Free energy of the Blume–Capel model on the bilayer square lattice with two types of bond

The infinite bilayer square lattice has sites A and B in each cell (x,y). With a bare letter meaning cell 0, the bonds of type 1 are the translates of A–A(1,0), A–B and B–B(1,0); those of type 2 are the translates of A–A(0,1) and B–B(0,1). Each site has a spin σ = +1, 0 or −1. The Boltzmann weight has a factor (11/10)^(σᵢσⱼ) for each bond of type 1 and (2/3)^(σᵢσⱼ) for each bond of type 2. Z sums these weights on a box of N sites with free boundaries. Bound p = lim (ln Z)/N, which is −βf per site.

Bounds are rounded outwards (lower ones down, upper ones up). Gaps and percentages come from the printed numbers, unless stated otherwise.

The best product state found is uniform. Its mean log weight is zero, so its entropy gives p ≥ 1.0986 (Gibbs–Bogoliubov).

Order the sites by y, then x, then letter, and write the weight as a product of one factor W per site, which depends on that site and on a few earlier ones, its shield. Summing over the last site turns its W into a number R(shield), and so on backwards, so each site multiplies Z by between min R and max R. Moving a positive factor from some sites in one W to their translates in another leaves p unchanged, and can make R more even. Each site is numbered 0, and its shield 1, 2, … is the first k of its list, but always includes those before the semicolon, with which it interacts.
A: A(−1,0), A(0,−1); A(1,−1), B(0,−1), B(−1,0), B(1,−1), A(2,−1), A(−2,0)
B: A, B(−1,0), B(0,−1); B(1,−1), A(1,−1), B(2,−1), A(−1,0), B(−2,0)
Shield states are listed up to reversing all spins.

With nothing moved, only the sites that interact with site 0 matter.
A: W = (11/10)^(σ₀σ₁) · (2/3)^(σ₀σ₂), so R(++) = 11/15 + 1 + 15/11 = 511/165, R(+0) = 11/10 + 1 + 10/11 = 331/110, R(+−) = 33/20 + 1 + 20/33 = 2149/660, R(0+) = 2/3 + 1 + 3/2 = 19/6, R(00) = 3.
B: W = (11/10)^(σ₀σ₁ + σ₀σ₂) · (2/3)^(σ₀σ₃), so R(+++) = 3.046, R(++0) = 3.036, R(++−) = 1.815 + 1 + 0.551 = 3.366, R(+0+) = R(0++) = 3.097, R(+00) = R(0+0) = 3.009, R(+0−) = R(0+−) = 3.256, R(+−+) = R(+−−) = R(00+) = 3.167, R(+−0) = R(000) = 3 = 3.000.
Hence, rounding outwards, 3 × 3.000 ≤ e^(2p) ≤ 2149/660 × 3.366, and 1.098 ≤ p ≤ 1.198.

At k = 2, move factors from 2 of A to 0 of A and 3 of B to 0 of B.
A: W = (11/10)^(σ₀σ₁) · (2/3)^(σ₀σ₂) · (23/22)^(σ₀² − σ₂²), so R(++) = 0.7333 + 0.9565 + 1.3636 ≈ 3.053, R(+0) = 1.150 + 1 + 0.950 = 3.100, R(+−) = 1.650 + 0.957 + 0.606 = 3.213, R(0+) = 0.6667 + 0.9565 + 1.5000 ≈ 3.123, R(00) = 2×1.0455 + 1 = 3.091.
B: W = (11/10)^(σ₀σ₁ + σ₀σ₂) · (2/3)^(σ₀σ₃) · (40/39)^(σ₀² − σ₃²), so R(+++) = 0.8067 + 0.9750 + 1.2397 ≈ 3.021, R(++0) = 3.089, R(++−) = 1.815 + 0.975 + 0.551 = 3.341, R(+0+) = R(0++) = 3.072, R(+00) = R(0+0) = 3.061, R(+0−) = R(0+−) = 3.231, R(+−+) = R(+−−) = R(00+) = 3.142, R(+−0) = R(000) = 3.051.
Hence, rounding outwards, 3.053 × 3.021 ≤ e^(2p) ≤ 3.213 × 3.341, and 1.110 ≤ p ≤ 1.187.

At k = 3, move factors from 2 of A to 0 of A; 3 of B to 0 of B; 1,2 of A to 0,3 of A and 2,3 of A to 1,0 of A.
A: W = (11/10)^(σ₀σ₁) · (2/3)^(σ₀σ₂) · (17/16)^(σ₀² − σ₂²) · (31/32)^(σ₀σ₃ − σ₁σ₂) · (96/95)^(σ₀σ₁ − σ₂σ₃), so R(+++) = 3.118, R(++0) = 3.129, R(++−) = 3.143, R(+0+) = 3.131, R(+00) = 3.137, R(+0−) = 1.219 + 1 + 0.926 = 3.145, R(+−+) = 3.109, R(+−0) = 3.108, R(+−−) = 3.109, R(0++) = 0.6391 + 0.9314 + 1.5323 ≈ 3.103, R(0+0) = 3.108, R(0+−) = 3.115, R(00+) = 3.126, R(000) = 3.125.
B: W = (11/10)^(σ₀σ₁ + σ₀σ₂) · (2/3)^(σ₀σ₃) · (52/51)^(σ₀² − σ₃²), so R(+++) = 0.8067 + 0.9808 + 1.2397 ≈ 3.027, R(++0) = 3.076, R(++−) = 1.815 + 0.981 + 0.551 = 3.347, R(+0+) = R(0++) = 3.078, R(+00) = R(0+0) = 3.048, R(+0−) = R(0+−) = 3.237, R(+−+) = R(+−−) = R(00+) = 3.147, R(+−0) = R(000) = 3.039.
Hence, rounding outwards, 3.102 × 3.027 ≤ e^(2p) ≤ 3.146 × 3.347, and 1.119 ≤ p ≤ 1.178.

At k = 4, move factors from 2 of A to 0 of A; 3 of B to 0 of B; 1,2 of A to 0,3 of A; 2,3 of A to 1,0 of A; 1,3 of B to 0,4 of A and 2,3 of B to 0,4 of B.
A: W = (11/10)^(σ₀σ₁) · (2/3)^(σ₀σ₂) · (22/21)^(σ₀² − σ₂²) · (33/34)^(σ₀σ₃ − σ₁σ₂) · (112/111)^(σ₀σ₁ − σ₂σ₃) · (36/37)^(σ₀σ₄). The 41 sums run from R(0000) = 2×1.0476 + 1 ≈ 3.095 to R(++−+) = 0.771 + 0.992 + 1.402 = 3.165.
B: W = (11/10)^(σ₀σ₁ + σ₀σ₂) · (2/3)^(σ₀σ₃) · (21/20)^(σ₀² − σ₃²) · (37/36)^(−σ₀σ₄ + σ₁σ₃ + σ₂σ₃). The 41 sums run from R(+0−+) = 1.562 + 0.927 + 0.606 = 3.095 to R(++++) = 0.829 + 1.006 + 1.346 = 3.181.
Hence, rounding outwards, 3.095 × 3.094 ≤ e^(2p) ≤ 3.165 × 3.181, and 1.129 ≤ p ≤ 1.155.

Next, arbitrary moved factors are optimized for each side separately, the lower one by a local search. The upper bound is then the Markov entropy decomposition, which replaces the entropy per site by that of a site given its shield. Gaps are relative to Δ = p − 1.0986, the gain over uniformly random states, which is 0.0408 at the midpoint of the best bounds.
k | shield states | p ≥ | p ≤ | gap/Δ | time
2 | 19 | 1.114 | 1.168 | 132% | 0.1 s
3 | 28 | 1.122 | 1.160 | 93% | 0.1 s
4 | 82 | 1.1368 | 1.1443 | 18% | 0.1 s
5 | 244 | 1.1377 | 1.1411 | 8.3% | 0.2 s
6 | 730 | 1.1384 | 1.1404 | 4.9% | 0.3 s
7 | 2,188 | 1.13896 | 1.13988 | 2.3% | 1 s
8 | 6,562 | 1.13916 | 1.13968 | 1.3% | 10 s

Adding B(0,−1) for A and B(1,−1) for B at k = 4 divides the gap by 5.1, while adding A(1,−1) for A at k = 3 removes 30% of it. The Bethe approximation, 1.13888, lies 0.69% of Δ below the best lower bound. At k = 5, the upper bound is 1.198 with nothing moved, 1.1675 with one-site factors, 1.1413 with pairs and 1.1411 with triples, as with all factors. Leaving one site that doesn't interact with site 0 out of a k = 5 shield raises the unrounded upper bound by these shares of Δ: for A, A(1,−1) 19%, B(0,−1) 19%, B(−1,0) 7.9%; for B, B(1,−1) 18%, A(1,−1) 2.1%.

The local distribution that attains the k = 8 upper bound has, uncertified, ⟨σᵢσⱼ⟩ = 0.059 on type 1, ⟨σᵢσⱼ⟩ = −0.190 on type 2 and ⟨σᵢ²⟩ = 0.694, against 0, 0 and 0.667 in the product state. With an added weight w^(σᵢ²) for each site, w = 20/21 gives p ≤ 1.10610 and w = 21/20 gives p ≤ 1.17379. As p is convex in ln w, with slope ⟨σᵢ²⟩, chords to p ≥ 1.13916 prove 0.677 ≤ ⟨σᵢ²⟩ ≤ 0.710, averaged over sites.